Two-sided Dirac bounds for a muon bound to a hollow Al nucleus

In the continuum in three dimensions (ħ = c = 1, unit mass), the radial Dirac equations are G′ + κG/r = (1 + E − V)F and F′ − κF/r = (1 − E + V)G, with V = −0.0949/1.5 for r < 1.5 and −0.0949/r beyond. This models a fixed nucleus with Z = 13, with rounded parameters and no other forces, and mc² is taken as 105.7 MeV. Bound the lowest level above −1 for κ = −1 (1s1/2), κ = −2 (2p3/2) and κ = 1 (2p1/2). Errors are relative to the binding energy 1 − E.

Bounds are rounded outwards (lower ones down, upper ones up). Errors come from the printed numbers.

Eliminating F shows that Q = ∫[(G′ + κG/r)²/(1 + E − V) + (1 − E + V)G²] dr vanishes on an eigenfunction. Its denominator is positive for E > −1, as V ≤ 0. Completing the square with any guess y(r) for −F/G gives Q ≥ ∫(1 + y²)(L − E)G² dr, where L = V + (1 − y² + y′ − 2κy/r)/(1 + y²). So E ≥ inf L. Since Q falls as E rises, any G with Q < 0 at a trial energy under 1 puts a level below it (Talman's minimax). Averages are taken in G². From a simple start, and with coefficients from convex optimization, each step adds the term that does best and can be rounded and proved in interval arithmetic, with near ties going to the shorter formula. A few of the others, picked by rank, are compared with it, using unrounded and uncertified optima. The tables give L at a few radii, the lower bound's error, and the time to round and prove it. Errors are measured from the middle of a validated node count's interval.

Take κ = −1 (1s1/2). As V ≥ −0.0949/r, E ≥ √(1 − 0.0949²) ≥ 0.995486 (2.2%).
1. With y = 0.04756, y′ + 2y/r = 0.09512/r and L ≥ 0.995486, tightest at r = ∞.
2. Adding r/√(0.25 + r²) removes 8.2% of the error. That gain would be under 1% as large with e^(−2r) and under 1% with 1/(50 + r). The constant drops out. With y = 0.0475r/√(0.25 + r²), y′ + 2y/r = 0.095(3 + 8r²)/(1 + 4r²)^(3/2) and L ≥ 0.995494, tightest at r ≈ 20.
A node count gives 0.995583316 < E < 0.995583318.
step | L(2) | L(7.2) | L(14) | L(25) | L(40) | error | time
1 | 0.995489 | 0.995487 | 0.995487 | 0.995487 | 0.995486 | 2.2% | 8 ms
2 | 0.995649 | 0.995503 | 0.995495 | 0.995495 | 0.995496 | 2.0% | 70 ms
G = r e^(−0.092r) has ⟨V⟩ ≈ −0.008634058 and ⟨0.092²/(1.9955891 − V)⟩ ≈ 0.004223137, whose sum is below −0.0044109, so E ≤ 0.9955891 (0.13%). G = r e^(−0.0937√(r² + 2.25)) has ⟨V⟩ ≈ −0.0086792329 and ⟨(0.0937r/√(2.25 + r²))²/(1.99558346 − V)⟩ ≈ 0.0042626915, whose sum is below −0.00441654, so E ≤ 0.99558346 (0.0032%). The Schrödinger equation gives about 0.99559146, rest mass included, which these bounds exclude even without the node count.

Take κ = −2 (2p3/2). As V ≥ −0.0949/r, E ≥ √(1 − (0.0949/2)²) ≥ 0.9988736143 (0.00063%).
1. With y = 0.0237384 − 0.00000003r/(2 + r), y′ + 4y/r = 0.0949536/r − 0.00000006(5 + 2r)/(2 + r)² and L ≥ 0.9988736142, tightest at r = ∞.
A node count gives 0.9988736213 < E < 0.9988736215.
step | L(10) | L(29) | L(49) | L(76) | L(100) | error | time
1 | 0.9988736157 | 0.9988736144 | 0.9988736143 | 0.9988736143 | 0.9988736143 | 0.00064% | 0.1 s
G = r² e^(−0.048r) has ⟨V⟩ ≈ −0.0022775926 and ⟨0.048²/(1.99887375 − V)⟩ ≈ 0.0011513377, whose sum is below −0.00112625, so E ≤ 0.99887375 (0.011%).

Take κ = 1 (2p1/2).
1. With y = −1.453/r + 0.023, y′ − 2y/r = 4.359/r² − 0.046/r and L ≥ 0.998846, tightest at r ≈ 37.
2. Adding r/(25 + r²) removes 97% of the error. That gain would be 97% as large with 1/(2 + r). With y = −1.448/r + 0.02372 − 0.04735r/(25 + r²), y′ − 2y/r = 4.344/r² − 0.04744/r + 0.04735(25 + 3r²)/(25 + r²)² and L ≥ 0.99887031, tightest at r ≈ 13 and 47.
3. Adding r e^(−0.5r) removes 48% of the error. That gain would be 90% as large with r/√(400 + r²). With y = −1.442/r + 0.02374 − 0.0545r/(25 + r²) − 0.0035r e^(−0.5r), y′ − 2y/r = 4.326/r² − 0.04748/r + 0.0545(25 + 3r²)/(25 + r²)² + 0.00175(2 + r)e^(−0.5r) and L ≥ 0.99887069, tightest at r ≈ 20 and 58.
A node count gives 0.9988710971 < E < 0.9988710972.
step | L(10) | L(29) | L(49) | L(76) | L(100) | error | time
1 | 0.999452 | 0.998854 | 0.998851 | 0.998871 | 0.998883 | 2.2% | 0.1 s
2 | 0.99887640 | 0.99887091 | 0.99887032 | 0.99887084 | 0.99887142 | 0.070% | 0.2 s
3 | 0.9988882 | 0.99887105 | 0.99887074 | 0.99887080 | 0.99887105 | 0.036% | 0.2 s
G = r² e^(−0.048r) has ⟨V⟩ ≈ −0.00227759258 and ⟨(3/r − 0.048)²/(1.99887117 − V)⟩ ≈ 0.00114875768, whose sum is below −0.00112883, so E ≤ 0.99887117 (0.0065%). G = r^1.99 e^(−0.0474r) has ⟨V⟩ ≈ −0.002260424620 and ⟨(2.99/r − 0.0474)²/(1.9988711 − V)⟩ ≈ 0.001131522998, whose sum is below −0.0011289, so E ≤ 0.9988711 (0.00025%).

Without the node counts, the best bounds above put E(−2) − E(−1) between 0.3477 and 0.3573 MeV, and E(1) − E(−2) between −0.000324 and −0.000265 MeV, which fixes the sign of this spin–orbit splitting.